An image state above a dielectric film

A film of thickness d = 20 and permittivity 1.5 lies on a metal, so v = 0.05/z + 0.24Σ (−0.2)ⁿ⁻¹/(z + 20n) over n ≥ 1. In atomic units H = −½ d²/dz² + V on the continuum z > 0, with a hard wall at 0 and V = −v. Enclose E, the third level.

Bounds are rounded outwards (lower ones down, upper ones up), and coefficients so as to raise the parabola. Gaps and percentages come from the printed numbers.

Near 0, v ≈ 0.05/z + 0.01094, and far out v ≈ 0.25/z − (10/3)/z². Since V ≥ −0.25/z, the Coulomb level with two nodes, n = 3, gives E ≥ −0.25²/(2·3²) = −1/288. V is concave in z², so it lies below the parabola −0.002376 + 0.00000003804z² that touches at z = 140. Its frequency is ω = √0.00000007608, so E ≤ −0.002376 + 5.5ω ≤ −0.000858.

Some values, each from the unrounded v:
z | z·v | V | parabola
3 | 0.0784 | −0.0261 | −0.00238
10 | 0.122 | −0.0122 | −0.00237
20 | 0.156 | −0.00780 | −0.00236
50 | 0.198 | −0.00397 | −0.00228
70 | 0.211 | −0.00301 | −0.00219
100 | 0.221 | −0.00221 | −0.00200
200 | 0.234 | −0.00117 | −8.54e-4
500 | 0.244 | −4.87e-4 | 0.00713

Temple's E ≥ ⟨H⟩ − variance/(ρ − ⟨H⟩) needs a floor ρ under all but three levels. Counting nodes in a staircase below V gives ρ = −0.001147.

Lehmann's and Ritz's bounds from z (1 + (α − 0.05)z)exp(−αz), with a geometric sequence of α chosen afresh in each row. The moments (uncertified) are Ritz's, and the variance is that of the mixture with the highest Temple bound. Gaps are relative to the binding at the best upper bound.
functions | first α | ratio | ⟨z⟩ | ⟨v⟩ | variance | lower | upper | gap/binding | seconds, given the α
3 | 0.039 | 1.3 | 112 | 0.00247 | 2.0e-8 | −0.001729 | −0.001690 | 0.023 | 0.1
4 | 0.05 | 1.2 | 95.0 | 0.00296 | 1.9e-9 | −0.0017252 | −0.0017226 | 0.0015 | 0.03
5 | 0.04 | 1.2 | 97.0 | 0.00291 | 1.2e-10 | −0.001723853 | −0.001723768 | 4.9e-5 | 0.03
7 | 0.04 | 1.2 | 97.0 | 0.00291 | 6.6e-12 | −0.0017238057 | −0.0017238033 | 1.4e-6 | 0.02
10 | 0.04 | 1.2 | 97.0 | 0.00291 | 1.6e-13 | −0.00172380424 | −0.00172380409 | 8.7e-8 | 0.05

So −0.00172380424 ≤ E ≤ −0.00172380409. Half of the variance comes from z < 86 with three functions, and from z < 220 with 10. Relative to the binding energy, the earlier lower bound falls short of the best upper one by 101% (Coulomb). The state is bound by about 46.9 meV, 5.1 nm above the wall on average.

Varying d:
d | parabola | lower | upper
7 | −0.00096 | −0.0022795 | −0.0022794
14 | −0.000902 | −0.0019159 | −0.0019158
20 | −0.000858 | −0.0017239 | −0.0017238
28 | −0.00081 | −0.0015445 | −0.0015444
56 | −0.000686 | −0.0011946 | −0.0011945